Onsager's bound for 27 line charges in an anisotropic harmonic trap

27 classical line charges (or point vortices) move in a plane: 15 of kind A (charge q = 1) and 12 of kind B (charge q = 3). A pair at distance r has the energy −qq′ ln r, and the trap gives each particle q(x² + 3y²)/2. Enclose the lowest energy E₀.

Bounds are rounded outwards (lower ones down, upper ones up). Gaps come from the printed bounds.

Onsager's idea is to smear each charge over a disc of radius a. By Newton's theorem that can only lower the repulsions, and it adds the self-energy q²(1/8 − ½ ln a). The result is a charged fluid, whose energy is convex in its density, so it can't lie below the fluid's equilibrium.

The fluid. A uniform ellipse with charge Q = 51 and semi-axes X, Y has the inner field 2Q(x/X, y/Y)/(X + Y). To cancel the trap it needs X(X + Y) = 102 and Y(X + Y) = 34. So (X + Y)² = 136, X = 8.7464 and Y = 2.9155. Its energy is Q²[3/8 − ½ ln((X + Y)/2)] = 2601[3/8 − ¼ ln(34)] = −1317.6409.

Smearing also raises a particle's trap energy by (1/2)qa². The two costs are least at a² = (1/2)q, when the disc has the fluid's density, and then total q²(3/8 − ½ ln a). The table uses the unrounded a.
kind | a | cost each | cost in all
A | 0.7071 | 0.548287 | 8.2243
B | 1.2247 | 2.462704 | 29.5524
Subtracting 37.7767 gives E₀ ≥ −1355.418.

The best of 300 numerical descents gives −1355.418 ≤ E₀ ≤ −1355.039. Smearing adds 15.38 to each of its second moments Σqx², which the table compares with the fluid's.
axis | fluid's edge | farthest particle | fluid's moment | crystal's | smeared crystal's
x | 8.75 | 8.18 | 975.4 | 961.6 | 977.0
y | 2.92 | 2.38 | 108.4 | 92.48 | 107.9

Overlapping discs account for 14.0% of the gap (uncertified, from unrounded values): 4 AA pairs within 1.41, the closest at 1.14 (1.3%); 29 AB pairs within 1.93, the closest at 1.64 (8.7%) and 11 BB pairs within 2.45, the closest at 2.16 (4.0%). The rest is the smeared crystal's energy above the fluid's. Relative to Σq² = 123, the gap is 0.31%. Other shapes, each at its best size, do no better:
smearing | lower bound | gap
hollow rings | −1361.36 | 5.1%
Gaussian clouds | −1357.80 | 2.2%
discs of one radius, 1.098 | −1358.01 | 2.4%